Kerr modes with frequency doubling on a square with a triangular roof

The a are boson annihilation operators, with no limit on the numbers n = a†a. Enclose the lowest eigenvalue E₀ of
  (a) H = −8a₁†a₁ − 8a₂†a₂ + 6a₃†a₃ + 6a₄†a₄ − 8a₅†a₅ + 3a₁†²a₁² + 3a₂†²a₂² + 3a₃†²a₃² + 3a₄†²a₄² + 3a₅†²a₅² − (12a₁ + 12a₂ + 3a₃ + 3a₄ + 4a₅ + a₂†²a₁ + a₄†²a₁ + 6a₅†²a₁ + a₃†²a₂ + 6a₅†²a₂ + a₄†²a₃ + h.c.)
  (b) H = 4a₁†a₁ + 4a₂†a₂ + 4a₃†a₃ + 4a₄†a₄ + a₅†a₅ + 2a₁†²a₁² + 2a₂†²a₂² + 2a₃†²a₃² + 2a₄†²a₄² + a₅†²a₅² − (12a₁ + 12a₂ + 2a₃ + 2a₄ + 2a₅ + 4a₂†²a₁ + 6a₄†²a₁ + 3a₅†²a₁ + 6a₃†²a₂ + 3a₅†²a₂ + 3a₄†²a₃ + h.c.)
  (c) H = 4a₁†a₁ + 4a₂†a₂ − 2a₃†a₃ − 2a₄†a₄ − 4a₅†a₅ + a₁†²a₁² + a₂†²a₂² + a₃†²a₃² + a₄†²a₄² + a₅†²a₅² − (12a₁ + 12a₂ + 12a₃ + 12a₄ + 3a₅ + 3a₂†²a₁ + a₄†²a₁ + a₅†²a₁ + a₃†²a₂ + a₅†²a₂ + 4a₄†²a₃ + h.c.)

Bounds are rounded outwards (lower ones down, upper ones up). Percentages come from the rounded numbers as printed.

(a) With |A|² = A†A, put each term that changes the n's into a square:
  (1/2)|2a₁ − a₂²|² = 2a₁†a₁ + (1/2)a₂†²a₂² − (a₂†²a₁ + h.c.)
  (1/2)|a₁ − 2a₄²|² = (1/2)a₁†a₁ + 2a₄†²a₄² − (a₄†²a₁ + h.c.)
  |6a₁ − a₅²|² = 36a₁†a₁ + a₅†²a₅² − (6a₅†²a₁ + h.c.)
  (1/3)|a₂ − 3a₃²|² = (1/3)a₂†a₂ + 3a₃†²a₃² − (a₃†²a₂ + h.c.)
  (3/2)|4a₂ − a₅²|² = 24a₂†a₂ + (3/2)a₅†²a₅² − (6a₅†²a₂ + h.c.)
  |a₃ − a₄²|² = a₃†a₃ + a₄†²a₄² − (a₄†²a₃ + h.c.)
  4|−3 + a₁|² = 36 + 4a₁†a₁ − (12a₁ + h.c.)
  4|−3 + a₂|² = 36 + 4a₂†a₂ − (12a₂ + h.c.)
  (1/2)|−2 + 3a₃|² = 2 + (9/2)a₃†a₃ − (3a₃ + h.c.)
  (3/2)|−1 + 2a₄|² = 3/2 + 6a₄†a₄ − (3a₄ + h.c.)
  (4/3)|−3 + a₅|² = 12 + (4/3)a₅†a₅ − (4a₅ + h.c.)
Since a†²a² = n(n − 1), what is left is −175/2 and a function of each whole number n:
  3n₁(n₁ − 1) − (101/2)n₁ ≥ −477/2, at n₁ = 9
  (5/2)n₂(n₂ − 1) − (109/3)n₂ ≥ −452/3, at n₂ = 8
  (1/2)n₃ ≥ 0, at n₃ = 0
  nothing on site 4
  (1/2)n₅(n₅ − 1) − (28/3)n₅ ≥ −145/3, at n₅ = 10
The squares are nonnegative, so adding all this gives E₀ ≥ −525.

For an upper bound, take coherent states with α = (2.6, 2.8, 0.8, 0.8, 3.6), which replace each a and a† by its α. Then ⟨H⟩ = −8·6.76 − 8·7.84 + 6·0.64 + 6·0.64 − 8·12.96 + 3·45.6976 + 3·61.4656 + 3·0.4096 + 3·0.4096 + 3·167.9616 − 24·2.6 − 24·2.8 − 6·0.8 − 6·0.8 − 8·3.6 − 2·20.384 − 2·1.664 − 12·33.696 − 2·1.792 − 12·36.288 − 2·0.512 = −441.48.

Hence −525 ≤ E₀ ≤ −441.48, a gap of 19% of the trial energy's depth below the vacuum (at 0).

(b) Take
  |4a₁ − a₂²|² = 16a₁†a₁ + a₂†²a₂² − (4a₂†²a₁ + h.c.)
  |6a₁ − a₄²|² = 36a₁†a₁ + a₄†²a₄² − (6a₄†²a₁ + h.c.)
  (1/2)|6a₁ − a₅²|² = 18a₁†a₁ + (1/2)a₅†²a₅² − (3a₅†²a₁ + h.c.)
  (3/2)|4a₂ − a₃²|² = 24a₂†a₂ + (3/2)a₃†²a₃² − (6a₃†²a₂ + h.c.)
  (1/2)|6a₂ − a₅²|² = 18a₂†a₂ + (1/2)a₅†²a₅² − (3a₅†²a₂ + h.c.)
  |3a₃ − a₄²|² = 9a₃†a₃ + a₄†²a₄² − (3a₄†²a₃ + h.c.)
  3|−4 + a₁|² = 48 + 3a₁†a₁ − (12a₁ + h.c.)
  (12/5)|−5 + a₂|² = 60 + (12/5)a₂†a₂ − (12a₂ + h.c.)
  |−2 + a₃|² = 4 + a₃†a₃ − (2a₃ + h.c.)
  |−1 + 2a₄|² = 1 + 4a₄†a₄ − (2a₄ + h.c.)
  |−2 + a₅|² = 4 + a₅†a₅ − (2a₅ + h.c.)
What is left is −117 and
  2n₁(n₁ − 1) − 69n₁ ≥ −630, at n₁ = 18
  n₂(n₂ − 1) − (202/5)n₂ ≥ −2142/5, at n₂ = 21
  (1/2)n₃(n₃ − 1) − 6n₃ ≥ −21, at n₃ = 6
  nothing on site 4
  nothing on site 5
So E₀ ≥ −5982/5 = −1196.4.

For an upper bound, take coherent states with α = (3.8, 4.2, 3.8, 4, 4.8). Then ⟨H⟩ = 4·14.44 + 4·17.64 + 4·14.44 + 4·16 + 23.04 + 2·208.5136 + 2·311.1696 + 2·208.5136 + 2·256 + 530.8416 − 24·3.8 − 24·4.2 − 4·3.8 − 4·4 − 4·4.8 − 8·67.032 − 12·60.8 − 6·87.552 − 12·60.648 − 6·96.768 − 6·60.8 = −934.3968.

Hence −1196.4 ≤ E₀ ≤ −934.3968, a gap of 28% of the trial energy's depth below the vacuum (at 0).

(c) Take
  (3/4)|4a₁ − a₂²|² = 12a₁†a₁ + (3/4)a₂†²a₂² − (3a₂†²a₁ + h.c.)
  (1/6)|6a₁ − a₄²|² = 6a₁†a₁ + (1/6)a₄†²a₄² − (a₄†²a₁ + h.c.)
  (1/3)|3a₁ − a₅²|² = 3a₁†a₁ + (1/3)a₅†²a₅² − (a₅†²a₁ + h.c.)
  (1/4)|4a₂ − a₃²|² = 4a₂†a₂ + (1/4)a₃†²a₃² − (a₃†²a₂ + h.c.)
  (1/3)|3a₂ − a₅²|² = 3a₂†a₂ + (1/3)a₅†²a₅² − (a₅†²a₂ + h.c.)
  (2/3)|6a₃ − a₄²|² = 24a₃†a₃ + (2/3)a₄†²a₄² − (4a₄†²a₃ + h.c.)
  4|−3 + a₁|² = 36 + 4a₁†a₁ − (12a₁ + h.c.)
  3|−4 + a₂|² = 48 + 3a₂†a₂ − (12a₂ + h.c.)
  3|−4 + a₃|² = 48 + 3a₃†a₃ − (12a₃ + h.c.)
  3|−4 + a₄|² = 48 + 3a₄†a₄ − (12a₄ + h.c.)
  |−3 + a₅|² = 9 + a₅†a₅ − (3a₅ + h.c.)
What is left is −189 and
  n₁(n₁ − 1) − 21n₁ ≥ −121, at n₁ = 11
  (1/4)n₂(n₂ − 1) − 6n₂ ≥ −39, at n₂ = 12
  (3/4)n₃(n₃ − 1) − 29n₃ ≥ −295, at n₃ = 20
  (1/6)n₄(n₄ − 1) − 5n₄ ≥ −40, at n₄ = 15
  (1/3)n₅(n₅ − 1) − 5n₅ ≥ −64/3, at n₅ = 8
So E₀ ≥ −2116/3 ≥ −705.3334.

For an upper bound, take coherent states with α = (3, 3.5, 4, 4.5, 3). Then ⟨H⟩ = 4·9 + 4·12.25 − 2·16 − 2·20.25 − 4·9 + 81 + 150.0625 + 256 + 410.0625 + 81 − 24·3 − 24·3.5 − 24·4 − 24·4.5 − 6·3 − 6·36.75 − 2·60.75 − 2·27 − 2·56 − 2·31.5 − 8·81 = −642.375.

Hence −705.3334 ≤ E₀ ≤ −642.375, a gap of 9.8% of the trial energy's depth below the vacuum (at 0).